The transverse-field Ising model on a 10-site fragment of the face-centred cubic lattice, at Γ = 3

With Pauli matrices on 10 sites, H = C − Γ Σ Xᵢ and C = Σ J ZᵢZⱼ over 15 bonds:
J = 2 on 4–7, 4–8
J = 1 on 1–4, 3–4, 3–5, 3–7, 4–6, 5–7, 6–8, 7–8, 7–9, 7–10, 9–10
J = −1 on 1–2, 2–4
Bound the lowest energy E₀.

Bounds are rounded outwards (lower ones down, upper ones up), and the values g(b) are rounded down before they are summed. Errors come from the printed bounds.

C is least, −7, in 54 configurations, such as {1,3,6,7,8} down, which frustrates 1–2, 3–7, 6–8, 7–8, 9–10. So −7 − 10×3 = −37 ≤ E₀ ≤ −30, the energy with every X = 1. Give each site half of its bonds' energy, of size at most ½Σ|J|. Xᵢ anticommutes with that, so E₀ ≥ −6×√(3² + 1²) − √(3² + 1.5²) − √(3² + 2²) − √(3² + 3.5²) − √(3² + 4²) ≥ −35.544. That ignores frustration. Sharing out only 0.6C, and bounding the rest by C's minimum, E₀ ≥ −0.4×7 − 6×√(3² + 0.6²) − √(3² + 0.9²) − √(3² + 1.2²) − √(3² + 2.1²) − √(3² + 2.4²) ≥ −35.024.

No off-diagonal element is positive, so E₀ ≥ min Hψ/ψ over configurations, for any ψ > 0 (Barta). Take ψ = r^(C/2) with r = 0.874. If flipping site i raises C by 2bᵢ, then Hψ/ψ = Σ g(bᵢ) with g(b) = −b/2 − 3×0.874ᵇ, which is at least −5.022 at b = 8, −4.669 at 7, −4.338 at 6, −4.03 at 5, −3.751 at 4, −3.503 at 3, −3.292 at 2, −3.122 at 1, −3 at 0, −2.933 at −1, −2.928 at −2, −2.994 at −3, −3.142 at −4, −3.383 at −5, −3.731 at −6, −4.201 at −7, −4.812 at −8. The worst configuration at each value of C:
C | configurations | down spins of the worst | Hψ/ψ
−7 | 54 | {1,3,6,7,8} | g(8) + g(3) + g(2) + g(1) + 6g(0) ≥ −32.939
−5 | 180 | {1,6,7,8} | g(6) + g(5) + 7g(0) + g(−1) ≥ −32.301
−3 | 144 | {2,4,5} | g(8) + g(2) + g(1) + 4g(0) + g(−1) + 2g(−2) ≥ −32.225
−1 | 192 | {7} | g(7) + g(2) + 4g(0) + g(−1) + 3g(−2) ≥ −31.678
1 | 150 | {2,4} | g(8) + 4g(0) + g(−1) + 3g(−2) + g(−3) ≥ −31.733
3 | 104 | {2,7} | g(7) + 3g(0) + g(−1) + 4g(−2) + g(−4) ≥ −31.456
5 | 96 | {5,9} | 3g(2) + 2g(0) + g(−1) + g(−2) + g(−3) + g(−4) + g(−6) ≥ −31.604
7 | 32 | {2,3,9} | g(3) + g(2) + 2g(0) + 3g(−2) + g(−3) + g(−4) + g(−6) ≥ −31.446
9 | 50 | {2,5,9} | 2g(2) + g(0) + g(−1) + 3g(−2) + g(−3) + g(−4) + g(−8) ≥ −32.249
11 | 4 | {2,3} | g(3) + g(0) + 5g(−2) + g(−4) + g(−5) + g(−6) ≥ −31.399
13 | 16 | {2,9} | g(2) + g(0) + 4g(−2) + g(−3) + g(−4) + g(−5) + g(−8) ≥ −32.335
17 | 2 | {2} | 6g(−2) + g(−3) + g(−4) + g(−7) + g(−8) ≥ −32.717
So Barta's bound is E₀ ≥ −32.939.

The eigenvector certifies −31.40703 ≤ E₀ ≤ −31.40702. It has mean X ≈ 0.96, and weight ≈ 0.14 on the 54 minima of C. Optimized Barta and Rayleigh bounds, with sizes counted after symmetry, and errors from that upper end relative to the 1.40702 that it gains below −30:
  log ψ ∝ C (1 parameter): −32.917 (107%) and −31.388 (1.4%)
  a weight per bond (14 parameters, 0.1 s): −32.250 (60%) and −31.392 (1.1%)
  + ZᵢZⱼ at distance 2 (31 parameters, 0.3 s): −31.602 (14%) and −31.40634 (0.048%)
  + all ZᵢZⱼ (37 parameters, 0.2 s): −31.573 (12%) and −31.40659 (0.031%)
  + any function of each bᵢ (50 parameters, 0.8 s): −31.435 (2.0%) and −31.40699 (<0.01%)
Minimizing ⟨H⟩ subject only to ⟨O†O⟩ ≥ 0 needs no enumeration. It gives −31.466 (4.2%; 120 moments) with O spanned by 1 and single Paulis, −31.466 (4.2%; 272 moments) with bond ZZ too and −31.40742 (0.028%; 1607 moments, 2 s) with all bond strings.

The two simple lower bounds at other fields, each retuned, with wC shared out among the sites and the rest bounded by C's minimum:
Γ | w | anticommutation ≥ | r | Barta ≥ | E₀ ≤
0.25 | 0.05 | −9.34 | 0.62 | −8.82 | −8.17
1 | 0.2 | −16.35 | 0.759 | −14.89 | −13.15
10 | 1 | −101.98 | 0.9537 | −101.16 | −100.48